Critical couplings of the soft-core van der Waals potential, from Birman–Schwinger traces

In the continuum in three dimensions, H = −∇² − g v(r) (ħ = 1, mass ½), with v(r) = 1/(1 + r⁶). Bound states with ℓ = 3 appear at couplings g₁ < g₂ < …. Bound the first two from the sums Tₙ = Σⱼ gⱼ⁻ⁿ, then repeat for ℓ = 4 and for ℓ = 5.

Bounds are rounded outwards (lower ones down, upper ones up). Percentages come from the printed numbers.

At zero energy the radial function is r³f, with f″ + 8f′/r = −g v f and f(0) = 1. It decays when the Jost function D(g) = f(∞) vanishes. Expanding f = Σ(−g)ⁿfₙ gives f₀ = 1 and fₙ₊₁(r) = ∫₀^r s v(s) [1 − (s/r)⁷] fₙ(s) ds/7, and these nested integrals were enclosed with piecewise Taylor polynomials in 1.6 s. With D = Σ(−g)ⁿdₙ:

d₁ = ∫ r v dr/7 ≈ 0.08637140
d₂ ≈ 0.003169046, d₃ ≈ 0.00006739739, d₄ ≈ 9.510168×10⁻⁷, d₅ ≈ 9.626041×10⁻⁹, d₆ ≈ 7.359343×10⁻¹¹

Decimals are shown rounded, and later steps use unrounded values. D is the determinant Π(1 − g/gⱼ) of a positive kernel, so T₁ = d₁, T₂ = d₁T₁ − 2d₂, and so on by Newton's identities:

T₂ ≈ 0.0074600184 − 0.0063380926 ≈ 0.001121926
T₃ ≈ 0.00009690231 − 0.0002737150 + 0.0002021922 ≈ 0.00002537951
T₄ ≈ 2.19206373×10⁻⁶ − 3.55543498×10⁻⁶ + 5.82120665×10⁻⁶ − 3.80406734×10⁻⁶ ≈ 6.537681×10⁻⁷
T₅ ≈ 1.764244×10⁻⁸, T₆ ≈ 4.853776×10⁻¹⁰

Positivity means Tₙ^(−1/n) < g₁ < Tₙ₋₁/Tₙ. By Bonferroni's inequalities, the first zero of D cut off at order n is a lower bound for odd n and an upper one for even n. A validated node count gives 35.7598 < g₁ < 35.7599, and brackets give each printed bound's relative error, from the middle of that interval.

n | Tₙ^(−1/n) | Tₙ₋₁/Tₙ | zero at order n
1 | 11.5 (68%) | none | 11.5 (68%)
2 | 29.8 (17%) | 77.0 (115%) | none
3 | 34.0 (4.9%) | 44.3 (24%) | 20.0 (44%)
4 | 35.16 (1.7%) | 38.9 (8.8%) | none
5 | 35.53 (0.64%) | 37.1 (3.7%) | 28.4 (21%)
6 | 35.671 (0.25%) | 36.35 (1.7%) | none

Four traces also define a 2×2 Ritz problem, (T₁ − gT₂)(T₃ − gT₄) = (T₂ − gT₃)², or g² − 313.2610g + 10444.81 = 0. Its roots G₁ ≈ 37.9364 and G₂ ≈ 275.32 give g₁ ≤ 38.0, 1.4 times closer than T₃/T₄, and g₂ ≤ 276. Taking G₂⁻⁴ ≈ 1.74×10⁻¹⁰ out of T₄ raises that trace's bound from 35.1677 to g₁ ≥ 35.1700, which removes 0.39% of its error. Taking G₁⁻³ ≈ 0.000018316 out of T₃ gives g₂ ≥ 52.1, which is 28% below the node count's g₂ ≈ 72.693.

For ℓ = 4, the kernel is [1 − (s/r)⁹]/9:
d₁ = ∫ r v dr/9 ≈ 0.06717775
d₂ ≈ 0.001988032, d₃ ≈ 0.00003504069, d₄ ≈ 4.185036×10⁻⁷
T₂ ≈ 0.004512851 − 0.003976064 ≈ 0.0005367870
T₃ ≈ 0.000036060145 − 0.000133551514 + 0.000105122072 ≈ 7.630703×10⁻⁶
T₄ ≈ 5.1261346×10⁻⁷ − 1.06714963×10⁻⁶ + 2.35395491×10⁻⁶ − 1.67401440×10⁻⁶ ≈ 1.254043×10⁻⁷
Then g² − 476.2783g + 24700.51 = 0, so 53.1 ≤ g₁ ≤ 59.3 and, from T₃, 70.8 ≤ g₂ ≤ 418.

For ℓ = 5, the kernel is [1 − (s/r)¹¹]/11:
d₁ = ∫ r v dr/11 ≈ 0.05496362
d₂ ≈ 0.001362147, d₃ ≈ 0.00002048213, d₄ ≈ 2.118645×10⁻⁷
T₂ ≈ 0.0030209992 − 0.0027242935 ≈ 0.0002967057
T₃ ≈ 0.000016308021 − 0.000074868511 + 0.000061446387 ≈ 2.885897×10⁻⁶
T₄ ≈ 1.5861932×10⁻⁷ − 4.0415676×10⁻⁷ + 1.12577189×10⁻⁶ − 8.4745784×10⁻⁷ ≈ 3.277661×10⁻⁸
Then g² − 676.8239g + 50540.24 = 0, so 74.3 ≤ g₁ ≤ 85.5 and, from T₃, 92 ≤ g₂ ≤ 592.

In these two cases node counts give g₁ ≈ 54.598 and 77.232, and g₂ ≈ 99.065 and 129.23, so g₂/g₁ goes from 2.03 to 1.81 and 1.67. Bargmann's 1/T₁ now falls short of g₁ by 73% and 76%, and T₂^(−1/2) by 21% and 25%. These intervals don't order the second ℓ = 3 level and the first ℓ = 5 level, which the node count puts at g ≈ 72.693 and 77.232.